A one-dimensional complex ABC with contact forces

The real line holds one particle A of mass 3 and charge −1, one particle B of mass 3 and charge 1 and one particle C of mass 1 and charge 1. H = Σpᵢ²/2mᵢ + Σgᵢⱼδ(xᵢ − xⱼ) over three pairs (ħ = 1), with the charges' products g(AB) = −1, g(AC) = −1 and g(BC) = 1. Is ABC stable, and where is the bottom E of its spectrum?

Decimal bounds, including those on the margin of stability, are rounded outwards (lower ones down, upper ones up). Percentages come from the printed bounds.

A pair of reduced mass μ has the cusp exp(−κ|x|), with κ = −μg: κ(AB) = 1 × 3/2 = 3/2, κ(AC) = 1 × 3/4 = 3/4 and κ(BC) = −1 × 3/4 = −3/4. So AB is bound at −½ × 3/2 × 1 = −3/4 and AC is bound at −½ × 3/4 × 1 = −3/8.

Hall–Post: the internal kinetic energy is the sum of the pairs' relative ones with weights (mᵢ + mⱼ)/7, and each weight divides that pair's energy. Dropping the BC repulsion leaves E ≥ −(3/4)/(6/7) − (3/8)/(4/7) = −49/32 ≥ −1.5313.

Barta: E is at least the least Hψ/ψ of any positive ψ. The product ψ of the three cusps cancels every δ, and decays in each gap at the rate a = Σκ of the pairs spanning it. With vᵢ = −∂ᵢ ln ψ/mᵢ, the three orderings up to reflection have
ordering | a | v | Hψ/ψ = −Σ½mv²
ABC | 9/4, 0 | −3/4, 3/4, 0 | −27/32 − 27/32 = −27/16
ACB | 9/4, 3/4 | −3/4, 3/2, 1/4 | −27/32 − 9/8 − 3/32 = −33/16
BAC | 3/4, 0 | −1/4, 1/4, 0 | −3/32 − 3/32 = −3/16
The least value, in ACB, proves E ≥ −33/16 = −2.0625. The rate between C and AB is 0, so ψ is not normalizable and is no trial state.

The v need not be a gradient. Squaring ∂ᵢ + mᵢvᵢ proves E ≥ −max Σ½mv² whenever the separation speeds of two neighbours, before and after their exchange, add up to at least −2g: 2 for AB, 2 for AC and −2 for BC. The optimum rounds to this, with v reversed and negated in mirror images.
ordering | v | Σ½mv²
ABC | −0.56, 0.55, 0 | 0.92415
ACB | −0.39, 1.18, 0 | 0.92435
BAC | −0.57, 0.32, 0.75 | 0.9222
In ABC, for instance, AB has 1.11 + 0.89 = 2 with BAC and BC has −0.55 − 1.18 = −1.73 with ACB. Hence E ≥ −0.92435.

For an upper bound, let the rate in a gap depend freely on the two groups that it separates: a = 1.9 for A–BC, 1.3 for B–AC and 0.23 for C–AB.
ordering | probability | v | Σ½mv² | contacts Σga
ABC | 0.3790 | −19/30, 167/300, 0.23 | 1.093 | −1.9 + 0.23 = −1.67
ACB | 0.0671 | −19/30, 0.6, 13/30 | 1.063 | −1.9 + 1.3 = −0.6
BAC | 0.5539 | −13/30, 107/300, 0.23 | 0.4989 | −1.3 − 0.23 = −1.53
The unrounded entries give E ≤ −0.7587, and sums of 3, 8 and 24 such functions give −0.7724, −0.7947 and −0.7968 (0.64 s).

Against E ≤ −0.7968, relative gaps are 92% for Hall–Post, 159% for Barta and 16% for the unrounded v, whose bound is −0.9235 (9 ms). Dropping the BC repulsion lowers that to −1.159. Uncertified, the optimum's multipliers (and the trial state) give probability 0.375 (0.501) to BAC, 0.386 (0.407) to ABC and 0.239 (0.092) to ACB, while ⟨δ⟩ is 1.28 (1.41) for AB, 0.56 (0.35) for AC and under 0.01 (0.16) for BC.

Thresholds are −3/4 for C + AB, −3/8 for B + AC and 0 for A + BC. So ABC is stable, by at least 0.0468 and at most 0.1735, against C + AB.